A trapped electron with 32 nuclei, in a field

An electron spin 1/2 has H = 4000 Sᶻ + Σ A S·I (model values, MHz) with 6 × ³⁹K (I = 3/2, A = 60), 6 × ²³Na (I = 3/2, A = 24), 8 × ¹⁹F (I = 1/2, A = 20) and 12 × ²³Na (I = 3/2, A = 3). Bound the lowest energy E at M = Sᶻ + Σ Iᶻ = −49/2, −1/2 and 25/2.

Bounds are rounded outwards (lower ones down, upper ones up), and the pieces' minima and the coefficients in Hψ/ψ are rounded down. Gains and percentages come from the printed bounds.

A star of bonds has no sign problem, so by Perron–Frobenius each group's total spin K is maximal in the lowest state, K = (9, 9, 4, 18). Give each a piece A S·K + βSᶻ − μm, with m = Sᶻ + Kᶻ. These sum to H − μM if Σβ = 4000 + 3μ, and then E ≥ μM + the sum of their minima. Their lower Breit–Rabi levels are −A/4 − μm − ½√(A²(K+½)² + 2Aβm + β²), or AK/2 ± β/2 − μm in the stretched states m = ±(K+½). With μ = 0, β = (2357, 936, 555, 152) gives E ≥ −1454.140 − 578.270 − 318.778 − 103.396 = −2454.584 at every M.

Barta's bound is E ≥ min Hψ/ψ for any ψ > 0, with the off-diagonal elements made negative. View a group as 2K qubits with n up, and take ψ = Π zⁿ. To the diagonal energy, flip-flops add −Σ|A|z(2K − n)/2 with the electron up, and −Σ|A|n/(2z) with it down.

M = −49/2. The basis state Sᶻ = −1/2, Kᶻ = (7, −9, −4, −18) gives E ≤ −(4000 + 60×7 − 24×9 − 20×4 − 3×18)/2 = −2035. With μ = −27 the minima are:
  A = 60, β = 3426.9, at m = 11/2: −15 + 148.5 − ½√(570² + 2261754 + 3426.9²) ≥ −1759.269
  A = 24, β = 361.8, at m = −19/2 (stretched): 108 − 180.9 − 256.5 ≥ −329.400
  A = 20, β = 100.1, at m = −9/2 (stretched): 40 − 50.05 − 121.5 ≥ −131.550
  A = 3, β = 30.2, at m = −37/2 (stretched): 27 − 15.1 − 499.5 ≥ −487.600
So E ≥ −1759.269 − 329.400 − 131.550 − 487.600 + 661.5 = −2046.319. With z = (6.55, 0.531, 0.407, 0.0453), Hψ/ψ is at least:
  electron up, Σn = 15: −2131.703 + 226.5n₁ + 18.372n₂ + 14.07n₃ + 1.567n₄, least at (0, 0, 0, 15): −2108.198
  electron down, Σn = 16: −1555 − 34.581n₁ − 34.599n₂ − 34.571n₃ − 34.613n₄, least at (0, 0, 0, 16): −2108.808
So E ≥ −2108.808 by Barta. Diagonalizing 1581 states certifies [−2046.2781, −2046.2780], with ⟨Kᶻ⟩ ≈ (6.96, −8.97, −3.99, −18.00).

M = −1/2. The basis state Sᶻ = −1/2, Kᶻ = (9, 9, 0, −18) gives E ≤ −(4000 + 60×9 + 24×9 − 3×18)/2 = −2351. With μ = −10 the minima are:
  A = 60, β = 2031, at m = 17/2: −15 + 85 − ½√(570² + 2071620 + 2031²) ≥ −1206.860
  A = 24, β = 992, at m = 17/2: −6 + 85 − ½√(228² + 404736 + 992²) ≥ −521.164
  A = 20, β = 893, at m = −1/2: −5 − 5 − ½√(90² − 17860 + 893²) ≥ −453.760
  A = 3, β = 54, at m = −37/2 (stretched): 27 − 27 − 185 ≥ −185.000
So E ≥ −1206.860 − 521.164 − 453.760 − 185.000 + 5 = −2361.784. With z = (5.18, 5.18, 4.63, 1), Hψ/ψ is at least:
  electron up, Σn = 39: −2785.48 + 185.4n₁ + 74.16n₂ + 56.3n₃ + 3n₄, least at (0, 0, 3, 36): −2508.58
  electron down, Σn = 40: −1555 − 35.792n₁ − 14.317n₂ − 12.16n₃ − 3n₄, least at (18, 18, 4, 0): −2505.602
So E ≥ −2508.58 by Barta. Diagonalizing 6413 states certifies [−2355.772, −2355.771], with ⟨Kᶻ⟩ ≈ (8.99, 8.84, 0.17, −18.00).

M = 25/2. The basis state Sᶻ = −1/2, Kᶻ = (9, 9, 4, −9) gives E ≤ −(4000 + 60×9 + 24×9 + 20×4 − 3×9)/2 = −2404.5. With μ = −1.6 the minima are:
  A = 60, β = 2139.2, at m = 17/2: −15 + 13.6 − ½√(570² + 2181984 + 2139.2²) ≥ −1332.102
  A = 24, β = 853, at m = 17/2: −6 + 13.6 − ½√(228² + 348024 + 853²) ≥ −523.347
  A = 20, β = 511, at m = 7/2: −5 + 5.6 − ½√(90² + 71540 + 511²) ≥ −291.274
  A = 3, β = 492, at m = −21/2: −0.75 − 16.8 − ½√(55.5² − 30996 + 492²) ≥ −248.931
So E ≥ −1332.102 − 523.347 − 291.274 − 248.931 − 20 = −2415.654. With z = (5.96, 9.12, 11.1, 80), Hψ/ψ is at least:
  electron up, Σn = 52: −8841.32 + 208.8n₁ + 121.44n₂ + 121n₃ + 121.5n₄, least at (0, 18, 8, 26): −2528.4
  electron down, Σn = 53: −1555 − 35.034n₁ − 13.316n₂ − 10.901n₃ − 1.519n₄, least at (18, 18, 8, 9): −2526.179
So E ≥ −2528.4 by Barta. Diagonalizing 4917 states certifies [−2408.7406, −2408.7405], with ⟨Kᶻ⟩ ≈ (9.00, 9.00, 4.00, −9.00).

Each bound's distance from the upper end of E's enclosure, relative to that end's gain below the basis state. The last two bounds optimize a log ψ that is quadratic in the n's:
M | gain | pieces | Barta | quadratic, lower | quadratic, upper
−49/2 | 11.278 | 0.36% | 554% | −2046.2796 (0.014%) | −2046.2779 (<0.01%)
−1/2 | 4.771 | 126% | 3203% | −2361.98 (130%) | −2355.749 (0.46%)
25/2 | 4.2405 | 163% | 2822% | −2414.80 (143%) | −2408.7403 (<0.01%)